Is there a gap in a qutrit chain with the moves 01 ↔ 10 and 12 ↔ 22?

Each site of an infinite chain has the states |0⟩, |1⟩, |2⟩, and H = Σhᵢ, where hᵢ acts on 2 consecutive sites as P₁ + P₂ + P₃, with orthogonal projectors on
P₁: 2|01⟩ + 3|10⟩
P₂: |12⟩ − 2|22⟩
P₃: |11⟩
Bound Δ, the infimum of the positive spectrum over all finite defects and domain walls between zero-energy states.

All bounds are rounded outwards (lower ones down, upper ones up). The percentage width comes from the printed bounds.

The moves conserve the count N(1) + N(2). Up to period 3, the repeating patterns on which no term acts are 0, 02 and 002.

Upper bounds. H maps a finite defect in such patterns only to other shapes and positions of it, and any positive level among these is at least Δ (z is the Bloch phase per step, tried at ±1). A search of hundreds of defects for low levels gave these examples:
- …0202 2 000…, …2020 12 000… and …0202 102 000… form a closed class, which stays in place. On it 65H = [[52,−26,0], [−26,33,30], [0,30,45]]. Here there is 1 zero mode, and the next level is (65 − 2√65)/65 ≤ 0.7520.
- …000 20012 000…, …000 20102 000…, …000 20022 000… and …000 21002 000… form a closed class, which stays in place. On it 65H = [[33,30,−26,0], [30,65,0,30], [−26,0,52,0], [0,30,0,45]]. Here there is 1 zero mode, and the next level is (65 − 2√290)/65 ≤ 0.4761.
- …000 1 000… only hops, in steps of 1. On it 13H = 13 + 6z + 6z⁻¹. At z = −1 this is 1/13.

On 3 sites, h₁+h₂ splits the strings on which it acts into connected classes:
001 010 100: [[4,6,0], [6,13,6], [0,6,9]]/13, eigenvalues 0, 7/13, 19/13
011 101 110: [[17,6,0], [6,13,6], [0,6,22]]/13, eigenvalues 7/13, 19/13, 2
012 022 102: [[33,−26,30], [−26,52,0], [30,0,45]]/65, characteristic polynomial x(65x² − 130x + 61), eigenvalues 0, (65 − 2√65)/65, (65 + 2√65)/65
111: 2
112 122 212 222: [[6,−2,0,0], [−2,5,0,−2], [0,0,1,−2], [0,−2,−2,8]]/5, characteristic polynomial 125x⁴ − 500x³ + 625x² − 250x + 16, eigenvalues 0.0784, 0.612, 1.39, 1.92
120 220 (and 2 more with this spectrum): [[1,−2], [−2,4]]/5, eigenvalues 0, 1
211: 1

Lower bounds. Let εₘ be the least nonzero level of m consecutive terms with open ends. Terms more than 1 apart commute, so their products are ≥ 0, and ‖h‖ ≤ 1. Squaring the block and adding its translates, as Knabe did, then gives Δ ≥ (mεₘ − 1)/(m − 1), which no length below makes positive. More flexibly, a semidefinite program makes Σᵢⱼhᵢhⱼ/(m − |i − j|) − γΣhᵢ/m + Y⊗1 − 1⊗Y ≥ 0 on the block, where Y acts on the excited states of m − 1 terms, within each class of strings that they connect. Over all translates Y cancels and only distant products are missing, so H² ≥ γH and Δ ≥ γ.
m | largest matrix | εₘ ≥ | in the class of | unknowns in Y | γ | seconds
2 | 4 | 0.0784 | 112 | 3 | fails (≈ −0.81) | 0.01
3 | 8 | 0.0784 | 1120 | 27 | 0.0508 | 0.06
4 | 16 | 0.0784 | 11200 | 160 | 0.0769230 | 0.2
5 | 32 | 0.0784 | 112000 | – | not run | 0.06
6 | 64 | 0.0784 | 1120000 | – | not run | 0.1
7 | 128 | 0.0784 | 11200000 | – | not run | 0.3

What mattered at m = 4. Each version of that inequality is limited by a worst block state (uncertified), whose products at distance 0, 1, … add up to about the best γ, in units of its energy. With Y = 0 it has 50, 50, ≈0, ≈0% of its energy on successive terms (averaged over degenerate states), whereas Y forces equal shares.
version | % of its energy in the leading parts of h | products by distance | γ
Y = 0 | P₂: 96, P₃: 4 | 1.000, −1.229, ≈0, ≈0 | none
no products beyond distance 1 | P₂: 85, P₃: 10, P₁: 5 | 1.0000, −0.9972 | 0.00280
full | P₁: 100 | 1.0000, −0.9231, ≈0, ≈0 | 0.0769230

So 0.0769230 ≤ Δ ≤ 1/13, a width of under 0.001% of the upper bound.